A one-dimensional complex ABC with contact forces

The real line holds one particle A of mass 2 and charge −1, one particle B of mass 3 and charge −1 and one particle C of mass 2 and charge 6. H = Σpᵢ²/2mᵢ + Σgᵢⱼδ(xᵢ − xⱼ) over three pairs (ħ = 1), with the charges' products g(AB) = 1, g(AC) = −6 and g(BC) = −6. Is ABC stable, and where is the bottom E of its spectrum?

Decimal bounds, including those on the margin of stability, are rounded outwards (lower ones down, upper ones up). Percentages come from the printed bounds.

A pair of reduced mass μ has the cusp exp(−κ|x|), with κ = −μg: κ(AB) = −1 × 6/5 = −6/5, κ(AC) = 6 × 1 = 6 and κ(BC) = 6 × 6/5 = 36/5. So AC is bound at −½ × 6 × 6 = −18 and BC is bound at −½ × 36/5 × 6 = −108/5.

Hall–Post: the internal kinetic energy is the sum of the pairs' relative ones with weights (mᵢ + mⱼ)/7, and each weight divides that pair's energy. Dropping the AB repulsion leaves E ≥ −18/(4/7) − (108/5)/(5/7) = −3087/50 = −61.7400.

Barta: E is at least the least Hψ/ψ of any positive ψ. The product ψ of the three cusps cancels every δ, and decays in each gap at the rate a = Σκ of the pairs spanning it. With vᵢ = −∂ᵢ ln ψ/mᵢ, the three orderings up to reflection have
ordering | a | v | Hψ/ψ = −Σ½mv² | probability
ABC | 24/5, 66/5 | −12/5, −14/5, 33/5 | −144/25 − 294/25 − 1089/25 = −1527/25 | 1/4
ACB | 24/5, 6 | −12/5, −3/5, 2 | −144/25 − 9/25 − 6 = −303/25 | 11/20
BAC | 6, 66/5 | −2, −18/5, 33/5 | −6 − 324/25 − 1089/25 = −1563/25 | 1/5
The least value, in BAC, proves E ≥ −1563/25 = −62.5200. The probabilities go as 1/Πa, and averaging gives E ≤ −861/25 = −34.4400.

The v need not be a gradient. Squaring ∂ᵢ + mᵢvᵢ proves E ≥ −max Σ½mv² whenever the separation speeds of two neighbours, before and after their exchange, add up to at least −2g: −2 for AB, 12 for AC and 12 for BC. The optimum rounds to this, with v reversed and negated in mirror images.
ordering | v | Σ½mv²
ABC | −1.89, −2.3, 5.34 | 40.0227
ACB | −4.52, −0.81, 3.55 | 39.99025
BAC | −1.46, −3.05, 5.24 | 39.9575
In ACB, for instance, AC has 3.71 + 8.29 = 12 with CAB and CB has 4.36 + 7.64 = 12 with ABC. Hence E ≥ −40.0227.

For an upper bound, let the rate in a gap depend freely on the two groups that it separates: a = 6.4 for A–BC, 7.8 for B–AC and 11.9 for C–AB.
ordering | probability | v | Σ½mv² | contacts Σga
ABC | 0.2989 | −3.2, −11/6, 5.95 | 50.68 | 6.4 − 71.4 = −65
ACB | 0.4559 | −3.2, −0.7, 2.6 | 20.87 | −38.4 − 46.8 = −85.2
BAC | 0.2452 | −2.6, −2.05, 5.95 | 49.75 | 7.8 − 71.4 = −63.6
The unrounded entries give E ≤ −37.0062, and sums of 3, 8 and 24 such functions give −37.4610, −37.8286 and −37.8934 (0.76 s).

Against E ≤ −37.8934, relative gaps are 63% for Hall–Post, 65% for Barta and 5.5% for the unrounded v, whose bound is −39.9917 (10 ms). Dropping the AB repulsion lowers that to −43.097. Uncertified, the optimum's multipliers (and the trial state) give probability 0.350 (0.423) to ACB, 0.349 (0.318) to ABC and 0.301 (0.259) to BAC, while ⟨δ⟩ is 2.64 (3.52) for AB, 6.32 (5.99) for AC and 7.45 (7.22) for BC.

Thresholds are −108/5 for A + BC, −18 for B + AC and 0 for C + AB. So ABC is stable, by at least 16.2934 and at most 18.3917, against A + BC.